Lower bounds from smaller clusters, for charges (−3, +4, +3, −3) of masses (5, 2, 2, 1)

Four point charges move in continuous three-dimensional space, with H = Σ pᵢ²/2mᵢ + Σᵢ<ⱼ qᵢqⱼ/rᵢⱼ and ħ = 1. Particles 1 to 4 have charges −3, +4, +3, −3 and masses 5, 2, 2, 1. E is the bottom of the spectrum, at zero total momentum. Labels such as 12 name groups of particles. Bound E by splitting H.

Bounds are rounded outwards (lower ones down, upper ones up). Gaps, and percentages of them, come from the printed numbers.

If H is split into pieces, E is at least the sum of their ground energies. An attraction −g/r with kinetic energy νk²/2, where the momentum k is conjugate to the separation, has the ground energy −g²/(2ν). An isolated pair has ν = 1/mᵢ + 1/mⱼ:
attracting pairs | g | ν | energy alone
12 | 12 | 0.7 | −720/7
13 | 9 | 0.7 | −405/7
24 | 12 | 1.5 | −48
34 | 9 | 1.5 | −27

Drop the repulsions (14, 23) and divide each particle's kinetic energy equally among its attractions. Rounded down, the pairs get ν₁₂ = ν₁₃ = 0.35; ν₂₄ = ν₃₄ = 0.75, so E ≥ −½[144/0.35 + 81/0.35 + 144/0.75 + 81/0.75] ≥ −471.43. Better, particle 1 gives 0.64 to 12 and 0.36 to 13; 2 gives all to 12; 3 gives 0.8 to 13 and 0.2 to 34; 4 gives 0.63 to 24 and 0.37 to 34. Then ν₁₂ = 0.628; ν₁₃ = 0.472; ν₂₄ = 0.63; ν₃₄ = 0.47, and E ≥ −½[144/0.628 + 81/0.472 + 144/0.63 + 81/0.47] ≥ −400.92.

At zero total momentum p₁ can be eliminated, and any combination Σcₙpₙ with cⱼ − cᵢ = 1 (and c₁ = 0) is conjugate to the separation of i and j. A semidefinite program picks
k₁₂ = p₂ + 0.238p₃ + 0.46p₄, ν₁₂ = 0.632
k₁₃ = 0.166p₂ + p₃ + 0.372p₄, ν₁₃ = 0.568
k₂₄ = −0.214p₂ + 0.117p₃ + 0.786p₄, ν₂₄ = 1.004
k₃₄ = 0.079p₂ − 0.321p₃ + 0.679p₄, ν₃₄ = 0.795
To three decimals, Σνk² is 0.699p₂² + 0.699p₃² + 1.199p₄² + 0.399p₂·p₃ + 0.399p₂·p₄ + 0.399p₃·p₄, and twice the kinetic energy is 0.7p₂² + 0.7p₃² + 1.2p₄² + 0.4p₂·p₃ + 0.4p₂·p₄ + 0.4p₃·p₄. Unrounded, the latter minus the former is positive semidefinite. So E ≥ −½[144/0.632 + 81/0.568 + 144/1.004 + 81/0.795] ≥ −307.89.

A triple can also keep part of a repulsion. Each takes a positive part of the kinetic form, which fixes its three ν (rounded here, with their shares of the isolated values; the rest of each is spent in triples that lack that pair). Its energy is at least inf (hφ)/φ for its Hamiltonian h and any φ > 0 (Barta). Here log φ is a polynomial of 255 terms in compactified distances, and Bernstein expansions verify the infimum. With optimized shares:
123: potential −6.6/r₁₂ − 8.01/r₁₃ + 7.92/r₂₃, with ν₁₂ = 0.3681 (53%), ν₁₃ = 0.5338 (76%), ν₂₃ = 0.3663 (37%). Its pair 13 alone would have −60.10, and the triple is above −60.701.
124: potential −5.4/r₁₂ − 7.92/r₂₄ + 7.74/r₁₄, with ν₁₂ = 0.3293 (47%), ν₂₄ = 0.6876 (46%), ν₁₄ = 0.1375 (11%). Its pair 24 alone would have −45.61, and the triple is above −45.973.
134: potential −0.99/r₁₃ − 2.16/r₃₄ + 1.26/r₁₄, with ν₁₃ = 0.1111 (16%), ν₃₄ = 0.3006 (20%), ν₁₄ = 0.0601 (5.0%). Its pair 34 alone would have −7.760, and the triple is above −7.853.
234: potential −4.08/r₂₄ − 6.84/r₃₄ + 4.08/r₂₃, with ν₂₄ = 0.6825 (46%), ν₃₄ = 1.0298 (69%), ν₂₃ = 0.0550 (5.5%). Its pair 34 alone would have −22.72, and the triple is above −24.693.
So E ≥ −60.701 − 45.973 − 7.853 − 24.693 ≥ −139.22.

From above, the separately calculated fragments 12 + 34 give E ≤ −129.85, which 200 correlated Gaussians don't improve. Relative to that energy:
pieces | E ≥ | gap | seconds
pairs, equal shares | −471.43 | 263% | –
pairs, tuned shares | −400.92 | 209% | –
pairs, mixed momenta | −307.89 | 137% | 0.05
triples | −139.22 | 7.2% | 120
Thus −139.22 ≤ E ≤ −129.85, from the row for triples. Triples close 95% of the gap that pairs leave.

The rest is uncertified. The triples' own trial energies add up to −138.07, so up to about 12% of their gap comes from bounding them, and the rest from the splitting. With the repulsions dropped, the best triples would give about −301. The last column is the loss, relative to |E|, of the best splitting without that triple and its copies.
triple | loss without it
123 | 34%
124 | 27%
134 | 1.6%
234 | 16%